Three proposed lower bounds for masses 9, 1 and 4 and charges −1, −1/2 and 5

In the 3D continuum (ħ = 1), three particles with masses 9, 1 and 4 and charges −1, −1/2 and 5 have
H = p₁²/18 + p₂²/2 + p₃²/8 + 1/(2r₁₂) − 5/r₁₃ − 5/(2r₂₃).
E is the bottom of the spectrum at zero total momentum.
Test these claims.
(a) With reduced masses the bare state is exp(−180r₁₃/13 − 2r₂₃), where ⟨r₁₂⟩ ≤ 0.7602. Bazley's projection gives E ≥ −965/26 + min((1/2)/0.7602, 15/8).
(b) Particle 1 has at least −450/13, and screens particle 2's attraction from 5/2 to 2, so E ≥ −450/13 − 0.8·2²/2.
(c) p₃² = (p₁ + p₂)² ≤ 2p₁² + 2p₂² decouples the particles, with masses 18/11 and 2/3. Dropping the repulsion, E ≥ −(18/11)·5²/2 − (2/3)·(5/2)²/2.

Final and intermediate bounds are rounded outwards (lower ones down, upper ones up) unless marked otherwise, with their coefficients rounded in the safe direction and the masses around a fixed centre up. The gap comes from the printed bounds.

1. A trial state. Any state's mean energy bounds E from above. Put r₁₂ = x + y, r₁₃ = x + z, r₂₃ = y + z, with volume r₁₂r₁₃r₂₃ dx dy dz. For the weight exp(−αx − βy − γz), let Π = αβγ. In units of 1/Π³, the overlap (the integral of 1) is 2(α + β + γ)(αβ + αγ + βγ) − 4Π, and the integral of 1/r₁₂ is 2α²β² + (α + β + γ)Π. By parts, ψ = e^(−F) has ⟨p²⟩ = ⟨∇²F⟩/2. Take ψ = exp(−r₁₂/2 − 7r₁₃ − r₂₃/2).
ψ² has (α, β, γ) = (15, 2, 15), Π = 450 and overlap 2·32·285 − 4·450 = 16440. 1/r₁₂ gives 2·30² + 14400 = 16200, 1/r₁₃ gives 2·225² + 14400 = 115650 and 1/r₂₃ gives 2·30² + 14400 = 16200.
Then p₁² gives (1/2)·16200 + 7·115650 = 817650, p₂² gives (1/2)·16200 + (1/2)·16200 = 16200 and p₃² gives 7·115650 + (1/2)·16200 = 817650. The kinetic energy is (1/18)·817650 + (1/2)·16200 + (1/8)·817650 = 622925/4 and the net attraction is −(1/2)·16200 + 5·115650 + (5/2)·16200 = 610650.
Multiplying the exponents by λ gives ⟨H⟩ ≤ 9.47271λ² − 37.1441λ. At λ ≈ 1.961, E ≤ −37.1441²/(4·9.47271) ≤ −36.412.

2. A bound that holds. Since p₃² = (p₁ + p₂)² = 0.7p₁² − 7p₂²/3 + (10/3)(0.3p₁ + p₂)², the kinetic energy is at least that of masses 3.50 and 2.4 around a fixed centre. Without 1/(2r₁₂) the ground state is exp(−35r₁₃/2 − 6r₂₃), at −175/4 − 15/2 = −205/4, and the next level is 45/8 higher. The bare ground state has ⟨r₁₂⟩ = 3/35 + 3/12 − (3·(35/2)² + 7·(35/2)·6 + 3·6²)/(2·(47/2)³) ≤ 0.2679, so by Cauchy–Schwarz 1/(2r₁₂) is at least (1/2)/0.2679 times its projector. That lifts this one state and leaves the next level where it is.
E ≥ −205/4 + min((1/2)/0.2679, 45/8) ≥ −49.384.

3. The claims.
(a) comes to about −36.458, which the bounds here don't decide. The argument fails. That state isn't an eigenfunction without repulsion. The term (1/4)p₁·p₂ takes both signs, and a correlated state can make it negative.
(b) comes to −36.216 (rounded down), and is false: the trial state lies at least 0.196 below it. By Newton's theorem 1/(2r₂₃) is the most that a spherical cloud can repel, so this is an upper bound.
(c) comes to −22.538 (rounded down), and is false: the trial state lies at least 13.874 below it. That raises the kinetic energy, where a lower bound has to lower it.

Result: −49.384 ≤ E ≤ −36.412. The gap is 35.6% of the trial state's total binding, 36.412.